Bounds from closed walks for the attractive Hubbard model on the diamond lattice at n = 1

Spin-½ electrons move on an infinite three-dimensional lattice with sites A and B in each cell. Each cell's bonds, with the far end's cell offset in brackets, are A–B, B–A(1,0,0), B–A(0,1,0), B–A(0,0,1). Each site has four bonds.

  H = −Σ_bonds t T_ij + Σ_sites U d_i,

with T_ij = Σ_σ (c†_iσ c_jσ + h.c.), n_i = n_i↑ + n_i↓ and d_i = n_i↑ n_i↓. Here t = 1 and U = −2. There is n = 1 electron per site, and e is the ground-state energy per site. What do closed walks prove about e and ⟨d⟩?

Bounds are rounded outwards (lower ones down, upper ones up). Gaps come from the printed bounds, as does the percentage after “at least”, which is rounded down.

The Langer–Mattis bound. The lattice is bipartite, with A on one side and B on the other, so averaging over particle–hole conjugation makes every ⟨n_iσ⟩ = ½. Then b_iσ = (2n_i,−σ − 1)c_iσ has {b, b†} = 1 and ⟨{c, b†}⟩ = 0, so c and b obey Pauli's principle as two orbitals would. Since d = (c†b + b†c)/4 + n_σ/2, H is quadratic in them apart from U/4 per site, and a level ε of the hopping matrix gives the block [[ε, −0.25], [−0.25, 0]] for each spin. Filling the negative levels gives
  e ≥ −0.5 − avg √(ε² + 0.25),
where avg is the mean over that matrix's spectrum. The Fermi sea in a staggered potential ±Δ, averaged over its sign, has ⟨d_i⟩ = ¼ + m_i², m_i being its staggered shift of ⟨n_i↑⟩. With |U|m² ≥ 2Δm − Δ²/|U|,
  e ≤ −0.5 + Δ²/2 − avg √(ε² + Δ²).

At wave vector k the levels solve ε² − 4 − 2 cos k₁ − 2 cos k₂ − 2 cos k₃ − 2 cos(k₁ − k₃) − 2 cos(k₁ − k₂) − 2 cos(k₂ − k₃) = 0. Let w count the walks of j steps to each site. Then Σw², averaged over the start, is M_2j = avg ε^2j.
  From A (and likewise B), by j:
    1: 1 on B(−1,0,0), B(0,−1,0), B(0,0,−1), B. Σw² = 4.
    2: 4 on A; 1 on A(−1,0,0), A(−1,0,1), A(−1,1,0), A(0,−1,0), A(0,−1,1), A(0,0,−1), A(0,0,1), A(0,1,−1), A(0,1,0), A(1,−1,0), A(1,0,−1), A(1,0,0). Σw² = 28.
    3: 7 on 4 sites; 2 on 12 sites; 1 on 12 sites. Σw² = 256.
    4: 28 on A; 12 on 12 sites; 4 on 6 sites; 2 on 24 sites; 1 on 12 sites. Σw² = 2716.
    5: 64 on 4 sites; 30 on 12 sites; 17 on 12 sites; 6 on 16 sites; 3 on 24 sites; 2 on 12 sites; 1 on 12 sites. Σw² = 31504.
    6: 256 on A; 141 on 12 sites; 72 on 6 sites; 42 on 24 sites; 24 on 12 sites; 9 on 24 sites; 6 on 8 sites; 3 on 48 sites; 1 on 12 sites. Σw² = 387136.
So M_2 = 4, M_4 = 28, M_6 = 256, M_8 = 2716, M_10 = 31504 and M_12 = 387136.

In x = ε², the square root has negative even derivatives and positive odd ones. So Gauss's quadrature overestimates its mean, and Radau's, with an extra node at x = 0, underestimates it.
  One Gauss node, at M_2: e ≥ −0.5 − √(4 + 0.25) ≥ −2.5616.
  One Radau node, at M_4/M_2 = 7 with weight M_2²/M_4 = 4/7, and Δ = 0.5: −0.5 + 0.125 − (3/7) × 0.5 − (4/7)√(7 + 0.25) gives e ≤ −2.1279.
More nodes are zeros of the orthogonal polynomials P_(j+1) = εP_j − a_j P_(j−1), with a_j = 4, 3, 5, 3.4, 371/85, 23635/6307. Each sum is of weight × square root, and its bound is certified from unrounded values.
  Gauss, to M_6: x² − 12x + 20 = 0 at 2.00000 and 10.00000; 0.75000 × 1.50000 + 0.25000 × 3.20156 ≈ 1.92539, so e ≥ −2.4254.
  Radau, to M_8, Δ = 0.36: 5x² − 77x + 219 = 0 at 3.76427 and 11.63573; 0.23288 × 0.36000 + 0.62581 × 1.97329 + 0.14131 × 3.43006 ≈ 1.80344, so e ≤ −2.2386.
  Gauss, to M_10: 17x³ − 336x² + 1635x − 1484 = 0 at 1.17411, 5.82348 and 12.76711; 0.51923 × 1.19336 + 0.39571 × 2.46444 + 0.08506 × 3.60792 ≈ 1.90172, so e ≥ −2.4018.
  Radau, to M_12, Δ = 0.27: 371x³ − 8723x² + 57092x − 93281 = 0 at 2.46478, 7.56767 and 13.47969; 0.15203 × 0.27000 + 0.53929 × 1.59301 + 0.25206 × 2.76416 + 0.05662 × 3.68138 ≈ 1.80532, so e ≤ −2.2688.
Walks of 16 steps give −2.3946 ≤ e ≤ −2.2815, and of 24 steps give −2.3911 ≤ e ≤ −2.2914, and of 32 steps give −2.3905 ≤ e ≤ −2.2949, in 0.1 s. By Radau's rule the lower formula is at most −2.3900.

Anderson's bound instead spreads one cell of H − μN over equivalent terms of an operator h on the sites A000 B000 A001 B001 A010 A100, numbered from 1, and takes its lowest level over all particle numbers. Sites are named by position, so B100 is site B of cell (1,0,0). The best weights, at μ = −1, round to
  h = −3(T_12 + T_25 + T_26)/3 − T_23 − 4 d_2 + 2 n_2.
With 0, 1, 2, … electrons the lowest levels are about 0.00, −1.24, −3.123, −3.123, −3.123, −3.123, −3.123, −3.123, −3.123, −3.123, −3.123, −1.24, 0.00. The proved minimum gives e ≥ [−3.1232 − 1 × 2]/2 = −2.5616.
Below, U varies, and the best bounds' gap is relative to U/2 minus the upper bound.
U | Langer–Mattis | cluster | upper bound | gap
−0.5 | −1.9324 | −2.1290 | −1.9178 | 0.88%
−1 | −2.0750 | −2.2656 | −2.0432 | 2.1%
−2 | −2.3905 | −2.5616 | −2.2949 | 7.4%
−4 | −3.1114 | −3.2361 | −2.8645 | 29%
−8 | −4.7694 | −4.8103 | −4.4788 | 61%
The cluster is better in no row. At large |U| the two formulas tend to U/2 − 8/|U| and U/2 − 4/|U|.

At U = −2, a Hartree–Fock state with no appreciable local spins and about equal densities on all sites improves the upper bound to −2.2977, so at least 2% of the gap between the two 32-step bounds lies on the upper side. Thus −2.3905 ≤ e ≤ −2.2977. The lower bound comes from walks of 32 steps, by a separate certificate that is not shown. Since e is concave in U with slope ⟨d⟩, the chord to U = 0 gives ⟨d⟩ ≥ (−1.8014 + 2.2977)/2 ≥ 0.248, no better than the obvious ¼, and that to U = −4 gives ⟨d⟩ ≤ (−2.2977 + 3.1114)/2 ≤ 0.407. The bound −1.8014 at U = 0 is from the same Gauss rule. Uncertified, the lower formula's slope is 0.333, and the best trial state has 0.250.